Three-index conditions on a few orbitals: GeF at 3.5 Å, (9e, 7o)

The bond is stretched from 1.76 to 3.5 Å. H is the Coulomb Hamiltonian of 9 electrons in the 7 natural orbitals of a ²B₂ CASSCF/cc-pVDZ solution, with 16 inner orbitals (9 a₁, 1 a₂, 3 b₁, 3 b₂) kept full. This finite model is defined by its integrals in double precision, and its lower bounds say nothing about the continuum.

Orbitals (C2v labels; main atomic weights; outer means beyond the valence shells):
1 (b₂): F 2pπ
2 (a₁): Ge 4sσ
3 (b₁): F 2pπ
4 (a₁): σ; F 2p 58%, Ge 4p 42%
5 (b₂): Ge 4pπ
6 (a₁): σ*; Ge 4p 57%, F 2p 41%
7 (b₁): outer F pπ

The determinant Φ with occupations |2222100⟩ and unpaired spins up lies at −2174.4948 hartree. E is H's lowest doublet eigenvalue, in millihartree (mEh) from there, and −E will be called the correlation energy. On which orbitals must T1 and T2′ be imposed to mend the DQG lower bound?

Energy bounds are rounded outwards (lower ones down, upper ones up). The gaps and percentages that follow come from the printed numbers.

⟨H⟩ is linear in the one- and two-electron density matrices (the moments), so its minimum under conditions that every state obeys is a lower bound, here certified in interval arithmetic. The minimizing moments are called the optimum. With annihilators a, occupations n = a†a and their total N, ⟨B†B⟩ ≥ 0 for any linear combination B of monomials aa (D), a†a† (Q) or a†a (G). For aaa (T1) or a†aa (T2), the three-electron terms cancel in ⟨B†B + BB†⟩ ≥ 0. T2′ is ⟨B†B + CC†⟩ ≥ 0, where C is of type a†aa and B adds single annihilators to it. With S_z = S = 1/2, the sum rules are ⟨X(N↑ − 5)⟩ = ⟨X(N↓ − 4)⟩ = ⟨XS₊⟩ = 0 for X = 1 or a†a.

Full CI (124 ²B₂ functions) gives a state Ψ with the leading weights |2222100⟩ 0.587, |2220120⟩ 0.257, |2221110⟩ 0.151, |2202102⟩ 0.0018, |2211111⟩ 0.00092, |2200122⟩ 0.00090 and occupations 1.999, 1.999, 1.993, 1.331, 1.001, 0.670, 0.007. With such a weight, Φ may lie well above the Hartree–Fock determinant, which would make relative gaps look smaller. Ψ proves E ≤ −181.0537 and is numerically exact, so a lower bound's gap to that is its own slack. DQG gives E ≥ −183.23 in 0.2 s, a gap of 2.1763 mEh, or 1.2% of the correlation energy.

Restricted to k orbitals, T1 and T2′ are matrices with one row for each operator, or C(2k,3) + 2k C(2k,2) + 2k rows. The DQG optimum, with (uncertified) occupations 1.998, 1.998, 1.975, 1.354, 0.997, 0.670, 0.009, violates them by over 10⁻⁵ on 13 of the 21 pairs, 33 of the 35 triples and 35 of the 35 quadruples of orbitals. An eigenvalue is the least value of a condition's mean square over B with coefficients of norm 1. Each line below adds the conditions on one of the most violated sets to DQG, or on all sets of a size at once, as separate matrices.
orbitals | rows | lowest eigenvalue | E ≥ | DQG gap closed
{1,5} | 32 | −0.0011 | −183.22 | 0.5%
{2,5} | 32 | −0.00093 | −183.22 | 0.5%
{4,5,6} | 116 | −0.0024 | −183.08 | 6.9%
{4,6,7} | 116 | −0.0021 | −183.16 | 3.2%
{3,5,7} | 116 | −0.0019 | −182.874 | 16%
{3,4,6,7} | 288 | −0.0032 | −181.872 | 62%
{4,5,6,7} | 288 | −0.0026 | −183.024 | 9.5%
{3,4,5,6} | 288 | −0.0025 | −183.054 | 8.1%
{1,4,5,6} | 288 | −0.0024 | −183.025 | 9.4%
all pairs | 672 | – | −183.045 | 8.5%
all triples | 4060 | – | −182.374 | 39%

Now grow the best of those quadruples, 3 [F 2pπ], 4 [σ], 6 [σ*] and 7 [outer F pπ], by adding each time the orbital that exposes the lowest eigenvalue. The DQG optimum violates T1 on the set. Take B₁ = a₇↑a₆↓a₃↑ and B₂ = a₇↑a₄↓a₃↑ (braces are anticommutators).
rounded mean of | Ψ | DQG
{B₁†, B₁} = n₃↑n₆↓n₇↑ + (1−n₃↑)(1−n₆↓)(1−n₇↑) = 1 − n₃↑ − n₆↓ − n₇↑ + n₃↑n₆↓ + n₃↑n₇↑ + n₆↓n₇↑ | 0.0001 | 0.0084
{B₂†, B₂} = n₃↑n₄↓n₇↑ + (1−n₃↑)(1−n₄↓)(1−n₇↑) | 0.0001 | 0.0032
{B₁†, B₂} = [n₃↑n₇↑ − (1−n₃↑)(1−n₇↑)]a†₆↓a₄↓ = −(1 − n₃↑ − n₇↑)a†₆↓a₄↓ | 0.0000 | 0.0079
In the last column the cross term's size exceeds the Cauchy–Schwarz limit √(0.0084×0.0032) = 0.0052. For B = B₁ − B₂, ⟨B†B + BB†⟩ = 0.0084 + 0.0032 − 2×0.0079 = −0.0042, against 0.0002 in Ψ.
The DQG optimum violates T2′ on the set. Take B₁ = a†₄↓a₇↑a₃↑ and B₂ = a†₆↓a₇↑a₃↑.
rounded mean of | Ψ | DQG
{B₁†, B₁} = n₃↑(1−n₄↓)n₇↑ + (1−n₃↑)n₄↓(1−n₇↑) = n₄↓ − n₃↑n₄↓ + n₃↑n₇↑ − n₄↓n₇↑ | 0.0000 | 0.0095
{B₂†, B₂} = n₃↑(1−n₆↓)n₇↑ + (1−n₃↑)n₆↓(1−n₇↑) | 0.0000 | 0.0043
{B₁†, B₂} = −[n₃↑n₇↑ − (1−n₃↑)(1−n₇↑)]a†₆↓a₄↓ = (1 − n₃↑ − n₇↑)a†₆↓a₄↓ | 0.0000 | −0.0079
In the last column the cross term's size exceeds the Cauchy–Schwarz limit √(0.0095×0.0043) = 0.0064. For B = B₁ + B₂, ⟨B†B + BB†⟩ = 0.0095 + 0.0043 − 2×0.0079 = −0.0020, against 0.0000 in Ψ. With 288 rows on {3,4,6,7} (0.5 s), E ≥ −181.872: 62% of the DQG gap is closed.

Adding orbital 1, 2 or 5 would expose an eigenvalue of −0.0015, −0.0014 or −0.0023, so 5 [Ge 4pπ] is next. The previous optimum violates T1 on the enlarged set. For B = a₆↑a₅↓a₅↑, {B†, B} = n₅↑n₅↓n₆↑ + (1−n₅↑)(1−n₅↓)(1−n₆↑) = 1 − n₅↑ − n₅↓ − n₆↑ + n₅↑n₅↓ + n₅↑n₆↑ + n₅↓n₆↑ has the mean 0.0003 in Ψ, but −0.0007 in that optimum.
The previous optimum violates T2′ on the enlarged set. For B = a†₅↓a₇↑a₃↑, {B†, B} = n₃↑(1−n₅↓)n₇↑ + (1−n₃↑)n₅↓(1−n₇↑) = n₅↓ − n₃↑n₅↓ + n₃↑n₇↑ − n₅↓n₇↑ has the rounded mean 0.000 in Ψ, but −0.002 in that optimum. With 580 rows on {3,4,5,6,7} (0.7 s), E ≥ −181.702: 70% of the DQG gap is closed.

Adding orbital 1 or 2 would expose an eigenvalue of −0.00061 or −0.00089, so 2 [Ge 4sσ] is next. The previous optimum violates T1 on the enlarged set. Take B₁ = a₅↓a₄↓a₂↓ and B₂ = a₆↓a₅↓a₂↓.
rounded mean of | Ψ | optimum
{B₁†, B₁} = n₂↓n₄↓n₅↓ + (1−n₂↓)(1−n₄↓)(1−n₅↓) = 1 − n₂↓ − n₄↓ − n₅↓ + n₂↓n₄↓ + n₂↓n₅↓ + n₄↓n₅↓ | 0.00027 | 0.00131
{B₂†, B₂} = n₂↓n₅↓n₆↓ + (1−n₂↓)(1−n₅↓)(1−n₆↓) | 0.00025 | 0.00063
{B₁†, B₂} = −[n₂↓n₅↓ − (1−n₂↓)(1−n₅↓)]a†₄↓a₆↓ = (1 − n₂↓ − n₅↓)a†₄↓a₆↓ | 0.00026 | 0.00132
For B = B₁ − B₂, the last column gives ⟨B†B + BB†⟩ = 0.00131 + 0.00063 − 2×0.00132 = −0.00070, against 0.00000 in Ψ.
The previous optimum violates T2′ on the enlarged set. Take B₁ = a†₂↑a₇↓a₇↑ and B₂ = a†₂↑a₃↓a₃↑.
rounded mean of | Ψ | optimum
{B₁†, B₁} = (1−n₂↑)n₇↑n₇↓ + n₂↑(1−n₇↑)(1−n₇↓) = n₂↑ − n₂↑n₇↑ − n₂↑n₇↓ + n₇↑n₇↓ | 0.9954 | 0.9958
{B₂†, B₂} = (1−n₂↑)n₃↑n₃↓ + n₂↑(1−n₃↑)(1−n₃↓) | 0.0035 | 0.0028
{B₁†, B₂} = [(1−n₂↑) + n₂↑]a†₇↑a†₇↓a₃↓a₃↑ = a†₇↑a†₇↓a₃↓a₃↑ | −0.0562 | −0.0564
In the last column the cross term's size exceeds the Cauchy–Schwarz limit √(0.9958×0.0028) = 0.0528. For B = B₁ + 15B₂, ⟨B†B + BB†⟩ = 0.9958 + 225×0.0028 − 30×0.0564 = −0.0662, against 0.0969 in Ψ. With 1,024 rows on {2,3,4,5,6,7} (1.5 s), E ≥ −181.446: 82% of the DQG gap is closed.

Orbital 1 [F 2pπ] comes last. With 1,652 rows on {1,2,3,4,5,6,7} (3.6 s), E ≥ −181.1055: 98% of the DQG gap is closed, and 0.0518 mEh (0.029% of the correlation energy) is left.

Leaving one orbital out loses part of the full gain, from DQG to T1 and T2′ on all orbitals:
orbital | occupation in Ψ | E ≥ | share of the full gain lost
1 [F 2pπ] | 1.999 | −181.446 | 16%
2 [Ge 4sσ] | 1.999 | −181.471 | 17%
3 [F 2pπ] | 1.993 | −182.728 | 76%
4 [σ] | 1.331 | −182.529 | 67%
5 [Ge 4pπ] | 1.001 | −181.380 | 13%
6 [σ*] | 0.670 | −182.473 | 64%
7 [outer F pπ] | 0.007 | −182.692 | 75%

So 4 of the 7 orbitals, with 17% of the rows, bring 64% of what all 7 gain.